A nuclear rotor with two frozen quasiparticles at spin 13: bounds from sums of squares

A rigid core with rotational constants a_k = 6, 3, 1 carries a fixed angular momentum j = (9/2, 0, 9/2). Its energy is Σ a_k (S_k − j_k)², less the constant 141.75. On the 27 states of S = 13, with [S_x, S_y] = iS_z,
H = 6 S_x² + 3 S_y² + S_z² − 54 S_x − 9 S_z.
Bound the lowest eigenvalue E.

Bounds are rounded outwards (lower ones down, upper ones up). Gaps and percentages come from the printed numbers, unless stated otherwise.

A coherent state along the unit vector n has ⟨S_x²⟩ = 162.5 n_x² + 6.5, so ⟨H⟩ = 975 n_x² + 487.5 n_y² + 162.5 n_z² − 702 n_x − 117 n_z + 65. At n = (0.4, 0, √0.84), E ≤ −30.53. At the unrounded minimum the curvatures of ⟨H⟩/S are 59.822 and 114.77, so harmonic fluctuations would lower its −30.533 by (√114.77 − √59.822)²/4, to −32.751 (uncertified). With m the projection on the unrounded best n, the states m = 12 and 11 lie 87.3 and 170 above m = 13, and |⟨13|H|11⟩| ≈ 19.8. Mixing m ≥ 11 gives E ≤ −32.835, m ≥ 9 gives E ≤ −32.943 and m ≥ 5 gives E ≤ −32.953.

Berezin–Lieb. H is an integral over coherent-state projectors, which resolve the identity, of a function found by S_x → 14 n_x and S_x² → 14·14.5 n_x² − 7. So E is at least that function's minimum on the sphere. The function is 1218 n_x² + 609 n_y² + 203 n_z² − 756 n_x − 126 n_z − 70. Adding −136.01 (n² − 1) and completing squares, E ≥ −70 + 136.01 − 378²/1081.99 − 63²/66.99 ≥ −125.30.

Real squares. Adding −0.64 times the Casimir S_x² + S_y² + S_z² = 182 gives H − 116.48 = 5.36 S_x² + 2.36 S_y² + 0.36 S_z² − 54 S_x − 9 S_z. Completing each square, E ≥ 116.48 − 27²/5.36 − 4.5²/0.36 ≥ −75.78. Equality would need the sharp values S_x ≈ 5.04, S_y = 0 and S_z = 12.5, against ΔS_x ΔS_y ≥ |⟨S_z⟩|/2 = 6.25.

Complex squares are positive too, and bring in the commutators:
A = 5.235 S_x + 3.4063 iS_y − 26.96695, A†A = 27.405225 S_x² + 11.60287969 S_y² − 282.3439665 S_x − 17.8319805 S_z + 727.2163923025,
B = 0.235 S_z − 0.0661 iS_y − 2.79685, B†B = 0.00436921 S_y² + 0.055225 S_z² − 0.0155335 S_x − 1.3145195 S_z + 7.8223699225.
With −0.765 times the Casimir,
H − 139.23 = 5.235 S_x² + 2.235 S_y² + 0.235 S_z² − 54 S_x − 9 S_z = A†A/5.235 + B†B/0.235 + r S_y² − 26.96695²/5.235 − 2.79685²/0.235,
where r = 2.235 − 3.4063²/5.235 − 0.0661²/0.235 ≈ 2.7×10⁻⁶ > 0. So E ≥ 139.23 − 26.96695²/5.235 − 2.79685²/0.235 ≥ −32.971.

Diagonalization gives E ≤ −32.95306, which is about 2.42 below the best coherent state's −30.533. Gaps are shares of that 2.42. The ground state's unrounded moments give ⟨A†A/5.235⟩ ≈ 0.00033, ⟨B†B/0.235⟩ ≈ 0.018 and ⟨r S_y²⟩ ≈ 2.5×10⁻⁵. The harmonic estimate is too high by 8.3%. The best sums of squares of polynomials of degree d in the spin give these bounds, beside the (uncertified) moments of their dual solutions. Each row has its own certificate, which isn't printed, so d = 1 can beat the rounded squares above.
d | operators | E ≥ | gap | ⟨S_x²⟩ | ⟨S_y²⟩ | ⟨S_z²⟩ | ⟨S_x⟩ | ⟨S_z⟩ | time
1 | 4 | −32.97096 | 0.74% | 30.41 | 9.15 | 142.44 | 5.15 | 11.90 | 20 ms
2 | 9 | −32.95308 | 0.00083% | 30.42 | 9.12 | 142.46 | 5.15 | 11.90 | 50 ms
exact | – | −32.95307 | – | 30.42 | 9.12 | 142.46 | 5.15 | 11.90 | –

For other spins, with the linear terms multiplied by S/13, the energy, that scale and each method's gap are below. The row S = 13 uses the figures above, and the others unrounded ones.
S | E ≤ | scale | Berezin–Lieb | real squares | d = 1 | d = 2
3 | 7.13 | 0.577 | 4167% | 1671% | 494% | 3.6%
13/2 | 4.43 | 1.21 | 3956% | 1753% | 0.76% | ≤0.01%
13 | −32.95 | 2.42 | 3816% | 1770% | 0.74% | 0.00083%
26 | −233.73 | 4.84 | 3739% | 1776% | 0.45% | ≤0.01%
52 | −1139.30 | 9.68 | 3701% | 1778% | 0.24% | ≤0.01%